The ground-state spin of Mn₅Fe₂ as a ring of 6 with one edge capped

Sites 1, 2 are Fe³⁺ (s = 5/2); sites 3…7 are Mn²⁺ (s = 5/2). H = Σ J Sᵢ·Sⱼ over 8 bonds (model values, cm⁻¹):
J = 50 on 1–2
J = 10 on 1–6, 2–3
J = 6 on 3–4, 4–5, 5–6
J = 4 on 1–7, 2–7
Without diagonalizing, which total spin from 1/2 to 35/2 has the least energy E(S)? M is the total Sᶻ.

Bounds are rounded outwards (lower ones down, upper ones up). Differences and the percentage come from the printed bounds.

Lieb–Mattis fails on the loop 1–2–7–1, with its 3 antiferromagnetic bonds. A best collinear state turns 2, 4, 6 down and frustrates 1–7, for an energy −600 + 2×25 = −550 and |M| = 5/2.

S(A) sums the spins on the sites A, and a ⊗ b → c gives the sizes of two spins and of their sum. In a coupled state Sᵢ acts as gᵢS(A) (projection theorem), with g = 1 at first. Joining A to B adds the energy K times the product S(A)·S(B), where K = Σ J gᵢgⱼ over the bonds between them:
  Align S(2,6) to 5: g = 1/2.
  Align S(3,5) to 5: g = 1/2.
  S₁ with S(2,6), 5/2 ⊗ 5 → 5/2: product (8.75 − 8.75 − 30)/2 = −15, K = 50×(1/2) + 10×(1/2) = 30, energy −450; g scales by (8.75 − 15)/8.75 = −5/7 and 12/7.
  S(3,5) with S₄, 5 ⊗ 5/2 → 5/2: product (8.75 − 30 − 8.75)/2 = −15, K = 2×6×(1/2) = 6, energy −90; g scales by (30 − 15)/8.75 = 12/7 and −5/7.
  S(1,2,6) with S(3,4,5), 5/2 ⊗ 5/2 → 0: product (0 − 8.75 − 8.75)/2 = −8.75, K = 10×(6/7)×(6/7) + 6×(6/7)×(6/7) = 576/49, energy −720/7.
So min E ≤ −450 − 90 − 720/7 = −4500/7, with S = 5/2 carried by S₇. A matrix-product state certifies E(5/2) ≤ −664.47. Any sector with a lower bound above that is out.

Split H − 30M into solvable pieces, whose minima add up to a lower bound. M′ is a piece's own M:
  38 S₁·S₂ − 4M′ is least at 5/2 ⊗ 5/2 → 0: 38×(−8.75) − 4×0 = −332.5
  6 S₁·S₆ − 12M′ is least at 5/2 ⊗ 5/2 → 1: 6×(−7.75) − 12×1 = −58.5; likewise S₂·S₃
  6 S₃·S₄ − 18M′ is least at 5/2 ⊗ 5/2 → 2: 6×(−5.75) − 18×2 = −70.5; likewise S₅·S₆
  6 S₄·S₅ − 12M′ is least at 5/2 ⊗ 5/2 → 1: 6×(−7.75) − 12×1 = −58.5
  4 S₁·S(2,6) is least at 5/2 ⊗ 5 → 5/2: 4×(−15) = −60; likewise S₂·S(1,3)
  2 S(1,2,7)² − 14M′ is least at spin 5/2: 2×8.75 − 14×(5/2) = −17.5
Bonds in several pieces get their full J: 38 + 3×4 = 50 on 1–2; 6 + 4 = 10 on 1–6 (and bonds equivalent by symmetry). The pieces' fields total 14 + 12 + 4 = 30 on 1, 2; 18 + 12 = 30 on 3, 4, 5, 6; 14 on 7. The field missing on single spins costs at most 16×(5/2) = 40. Subtract the squares' s(s+1) terms, 52.5. The sum is −332.5 − 2×58.5 − 2×70.5 − 58.5 − 2×60 − 17.5 − 40 − 52.5 = −879, so at M = S, E(S) ≥ −879 + 30S. That reaches −664.47 at S ≈ 7.15, and excludes S ≥ 15/2.

A moment bound minimizes ⟨H⟩ requiring only ⟨O†O⟩ ≥ 0 for spin polynomials O of a given degree (at degree 3, scalars and vectors on connected sites), and that S² acts as S(S+1) in the moments used. Optimality adds two facts about a sector's lowest state: ⟨[H, Sᵢ·Sⱼ×Sₖ]⟩ = 0, and ⟨[O, [H, O]]⟩ ≥ 0 for O = Σ c Sᵢ·Sⱼ. Certified bounds on E(S) (costs are for S = 5/2), with a dash where one wasn't run:
S | multiplets | degree 1 (12 moments, <0.1 s) ≥ | degree 2 (135, <0.1 s) ≥ | + optimality (135, 0.1 s) ≥ | + degree 3 (429, 0.3 s) ≥ | trial ≤
1/2 | 1050 | −760.56 | −651.48 | – | – | –
3/2 | 1974 | −769.11 | −661.46 | −661.10 | −659.92 | −659.81
5/2 | 2666 | −771.33 | −666.16 | −665.65 | −664.54 | −664.47
7/2 | 3060 | −767.81 | −660.70 | −660.38 | −658.97 | −658.83
9/2 | 3150 | −758.63 | −649.79 | – | – | –
11/2 | 2975 | −743.79 | −633.41 | – | – | –
13/2 | 2604 | −723.22 | −611.44 | – | – | –
The spins not listed are already excluded.

Degree 1 removes none; degree 2 removes S = 1/2, 3/2 and 7/2 to 13/2. E(5/2) is enclosed to 0.07 cm⁻¹ (0.011% of 664.47). So the ground state has S = 5/2, as the collinear state suggests. The lowest level of another spin lies between −659.92 + 664.47 = 4.55 and −659.81 + 664.54 = 4.73 cm⁻¹ higher.

Uncertified mean ⟨Sᶻᵢ⟩ at M = S = 5/2 in the last relaxation (trial state in brackets): −0.05 (−0.05) on {1,2}, 0.05 (0.05) on {3,6}, −0.004 (−0.004) on {4,5}, 2.50 (2.50) on {7}. Over all sites they add up to M, apart from rounding.